Bound states of a waveguide link with two leads

· · · · · · · A · ·
· · · · · · · B C ·
· · · · · · D E · ·
· · · · · · · F G H
· · · · · · · I · ↓
· · · J · K L M · ·
· · N O P Q · ↓ · ·
· R S · T · · · · ·
U V · · · · · · · ·

The lettered columns are 5, 5, 3, 5, 3, 3, 3, 5, 5 and 4 wide, and the rows, from the top, 3, 4, 5, 3, 5, 5, 5, 3 and 5 high. Each arrow continues its row or column to infinity. With hard walls, bound the eigenvalues λₙ of −∇² below the continuum.

Bounds are rounded outwards (lower ones down, upper ones up). Gaps and binding energies come from the printed numbers.

The leads are 4 and 5 wide, so the continuum's edge is π²/25 = 0.3947842. Hersch's method gives each shared border its own number p, and adds p∫ψ² over that border to the energy on one side and −p∫ψ² on the other, which changes nothing in total. Each piece then separates into intervals with these Robin coefficients at their ends (∞ at walls), and λ₁ is at least the lowest piece's level. The table gives each interval's two coefficients and its ground state, with rounded constants and coordinates measured within the piece, and adds up the exact levels, each rounded down.

piece | x ends: ground state | y ends: ground state | level ≥
A | (∞, ∞): sin(πx/5) | (−0.45, ∞): sinh(0.354(3−y)) | 0.394 − 0.126 = 0.268
B | (∞, 0.59): sin(0.490x) | (−0.1, 0.45): sin(0.169(4−y) + 0.36) | 0.239 + 0.028 = 0.267
C | (−0.59, ∞): sinh(0.587(5−x)) | (∞, ∞): sin(πy/4) | −0.345 + 0.616 = 0.271
D | (∞, −0.45): sinh(0.354x) | (∞, ∞): sin(πy/5) | −0.126 + 0.394 = 0.268
E | (0.45, ∞): sin(0.467(5−x)) | (0.17, 0.1): cos(0.218y − 0.66) | 0.218 + 0.047 = 0.265
F | (∞, 0.91): sin(0.524x) | (0.32, −0.17): sinh(0.0619y + 0.20) | 0.274 − 0.004 = 0.270
G | (−0.91, 0.55): cosh(0.910(5−x) + 0.70) | (∞, ∞): sin(πy/3) | −0.829 + 1.096 = 0.267
H | (−0.55, ∞): sinh(0.535(4−x)) | (0.59, ∞): sin(0.747(3−y)) | −0.287 + 0.557 = 0.270
I | (∞, ∞): sin(πx/5) | (−0.12, −0.32): cosh(0.358y − 0.35) | 0.394 − 0.129 = 0.265
J | (∞, ∞): sin(πx/5) | (−0.37, ∞): sinh(0.348(5−y)) | 0.394 − 0.122 = 0.272
K | (∞, −0.17): sin(0.385x) | (0.05, ∞): sin(0.343(5−y)) | 0.148 + 0.117 = 0.265
L | (0.17, −0.33): cosh(0.359x + 0.52) | (∞, ∞): sin(πy/5) | −0.129 + 0.394 = 0.265
M | (0.33, ∞): sin(0.442(5−x)) | (0.36, 0.12): cos(0.269y − 0.93) | 0.195 + 0.072 = 0.267
N | (∞, −0.29): sin(0.205x) | (0.48, ∞): sin(0.473(5−y)) | 0.042 + 0.223 = 0.265
O | (0.29, 0.1): cos(0.249x − 0.86) | (∞, 0.37): sin(0.451y) | 0.061 + 0.203 = 0.264
P | (−0.1, 0.11): sinh(0.0871(3−x) + 1.1) | (0.91, ∞): sin(0.524(5−y)) | −0.008 + 0.274 = 0.266
Q | (−0.11, ∞): sin(0.442(3−x)) | (∞, −0.05): sin(0.279y) | 0.195 + 0.077 = 0.272
R | (∞, −0.29): sinh(0.243x) | (0.08, ∞): sin(0.570(3−y)) | −0.060 + 0.324 = 0.264
S | (0.29, ∞): sin(0.661(3−x)) | (∞, −0.48): sinh(0.400y) | 0.437 − 0.161 = 0.276
T | (∞, ∞): sin(πx/3) | (∞, −0.91): sinh(0.902y) | 1.096 − 0.814 = 0.282
U | (∞, −0.37): sinh(0.348x) | (∞, ∞): sin(πy/5) | −0.122 + 0.394 = 0.272
V | (0.37, ∞): sin(0.451(5−x)) | (∞, −0.08): sin(0.253y) | 0.203 + 0.063 = 0.266

The lead at M, with p = −0.36, has π²/25 − 0.36² ≥ 0.265 and the lead at H, with p = −0.59, has π²/16 − 0.59² ≥ 0.268. So λ₁ ≥ 0.264.

Cutting off a lead 1.5 widths down with a Robin wall of coefficient κ leaves a tail that costs at least its threshold minus κ². So λₙ is at least the smaller of that and the cut region's n-th level, which finite elements bound by Lehmann–Goerisch. The same functions, with tails that decay at the rate κ, give upper bounds. Binding is the edge minus the upper bound.

n | widest lead's κ | lower | upper | binding/edge | gap/binding
1 | 0.2963 | 0.306956 | 0.306966 | 22.2% | 0.011%
2 | 0.2763 | 0.318404 | 0.318416 | 19.3% | 0.016%
3 | 0.2718 | 0.320879 | 0.320889 | 18.7% | 0.014%
4 | 0.03949 | 0.3932107 | 0.3932195 | 0.40% | 0.56%

Neumann cuts at the arrows' tails (Robin ones in narrower leads) leave level 5 at or above 0.4127, so exactly four levels lie below the edge. The maps give the trial probabilities in percent (uncertified), with the sign of ψ, or ± where both signs matter.

n = 1, with 1% in the leads:
 ·  ·  ·  ·  ·  ·  ·  1  ·  ·
 ·  ·  ·  ·  ·  ·  · 17  1  ·
 ·  ·  ·  ·  ·  ·  5 47  ·  ·
 ·  ·  ·  ·  ·  ·  · 12 <1 <1
 ·  ·  ·  ·  ·  ·  ·  6  ·  ·
 ·  ·  · <1  · <1  2  8  ·  ·
 ·  · <1 <1 <1 <1  ·  ·  ·  ·
 · <1 <1  · <1  ·  ·  ·  ·  ·
<1 <1  ·  ·  ·  ·  ·  ·  ·  ·

n = 2, with 1% in the leads:
  ·   ·   ·   ·   ·   ·   ·  <1   ·   ·
  ·   ·   ·   ·   ·   ·   ·  −1  <1   ·
  ·   ·   ·   ·   ·   ·  <1  −2   ·   ·
  ·   ·   ·   ·   ·   ·   ·  <1  <1  <1
  ·   ·   ·   ·   ·   ·   ·  +1   ·   ·
  ·   ·   · +11   ·  <1  +2  +6   ·   ·
  ·   ·  +5 +55 +14  +2   ·   ·   ·   ·
  ·  <1  <1   ·  <1   ·   ·   ·   ·   ·
 <1  <1   ·   ·   ·   ·   ·   ·   ·   ·

n = 3, with 9% in the leads:
  ·   ·   ·   ·   ·   ·   ·  <1   ·   ·
  ·   ·   ·   ·   ·   ·   ·  −4  <1   ·
  ·   ·   ·   ·   ·   ·  −1  −7   ·   ·
  ·   ·   ·   ·   ·   ·   ·  −1  <1  <1
  ·   ·   ·   ·   ·   ·   ·  +7   ·   ·
  ·   ·   ·  −2   ·  +1 +11 +46   ·   ·
  ·   ·  −1  −8  −2  <1   ·   ·   ·   ·
  ·  <1  <1   ·  <1   ·   ·   ·   ·   ·
 <1  <1   ·   ·   ·   ·   ·   ·   ·   ·

n = 4, with under 1% in the leads:
  ·   ·   ·   ·   ·   ·   ·  <1   ·   ·
  ·   ·   ·   ·   ·   ·   ·  <1  <1   ·
  ·   ·   ·   ·   ·   ·  <1  <1   ·   ·
  ·   ·   ·   ·   ·   ·   ·  <1  <1  <1
  ·   ·   ·   ·   ·   ·   ·  <1   ·   ·
  ·   ·   ·  <1   ·  <1  <1  <1   ·   ·
  ·   ·  <1  <1  <1  <1   ·   ·   ·   ·
  · +13  <1   ·  <1   ·   ·   ·   ·   ·
+22 +65   ·   ·   ·   ·   ·   ·   ·   ·